Ground-state phase diagram of the Ising model on the rectangular lattice

The infinite rectangular lattice consists of the integer points (x, y), with metric R² = x² + 2y². Each site has a spin σ = ±1, and H = Σ J σᵢσⱼ, counting each pair once, with couplings labelled by symmetry class.

class | R² | example | pairs per site
1 | 1 | (0,0) to (1,0) | 1
2 | 2 | (0,0) to (0,1) | 1
3 | 3 | (0,0) to (1,1) | 2

Bound the ground-state energy per site, E₀, for all real J₁, J₂ and J₃.

With spatial averages C = ⟨σᵢσⱼ⟩, the energy per site is E = J₁C₁ + J₂C₂ + 2J₃C₃. An inequality that holds in every state of a small cluster can be averaged over all the cluster's symmetry images. That makes it a linear constraint on these moments in any configuration, periodic or not. Below, a, b, c, … are the values on a cluster's sites, in order, and brackets give the classes of their pairs.

On the right triangle a (0,0), b (1,0), c (0,1) [ab in class 1; ac in 2; bc in 3], ⟨(b+c−a)²⟩ = 3 − 2C₁ − 2C₂ + 2C₃ ≥ 1, as the sum is odd, so L₁ = 1 − C₁ − C₂ + C₃ ≥ 0.
On the sites of L₁, (a−b+c)² ≥ 1 gives L₂ = 1 − C₁ + C₂ − C₃ ≥ 0.
On the sites of L₁, (a+b−c)² ≥ 1 gives L₃ = 1 + C₁ − C₂ − C₃ ≥ 0.
On the sites of L₁, (a+b+c)² ≥ 1 gives L₄ = 1 + C₁ + C₂ + C₃ ≥ 0.

These enclose a polytope with 4 vertices. As E is linear, its least value at a vertex bounds E₀ from below.

vertex | k with Lₖ = 0 | C₁ | C₂ | C₃ | E
I | 1, 2, 3 | 1 | 1 | 1 | J₁ + J₂ + 2J₃
II | 1, 2, 4 | 1 | −1 | −1 | J₁ − J₂ − 2J₃
III | 1, 3, 4 | −1 | 1 | −1 | J₂ − J₁ − 2J₃
IV | 2, 3, 4 | −1 | −1 | 1 | 2J₃ − J₁ − J₂

Periodic structures realize these:
I: σ = +1 everywhere.
II: σ = −1 only where y ≡ 0 mod 2 (2-site cell).
III: σ = −1 only where x ≡ 0 mod 2 (2-site cell).
IV: σ = −1 only where x + y ≡ 0 mod 2 (2-site cell).

As all 4 are realized, the bound is always exact. A realized vertex is a ground state wherever no adjacent vertex (in brackets) is lower:
I: J₂ + 2J₃ ≤ 0 (II), J₁ + 2J₃ ≤ 0 (III), J₁ + J₂ ≤ 0 (IV).
II: J₂ + 2J₃ ≥ 0 (I), J₂ ≥ J₁ (III), 2J₃ ≥ J₁ (IV).
III: J₁ + 2J₃ ≥ 0 (I), J₁ ≥ J₂ (II), 2J₃ ≥ J₂ (IV).
IV: J₁ + J₂ ≥ 0 (I), J₁ ≥ 2J₃ (II), J₂ ≥ 2J₃ (III).

The last table starts from the box in which each moment has its own range, and admits the Lₖ by cluster size. It counts the region's vertices and those that a structure realizes. The searches whose results were kept took 0.4 s.

inequalities | vertices | realized | relative volume
none | 8 | 4 | 3.00
up to 3 sites | 4 | 4 | 1.00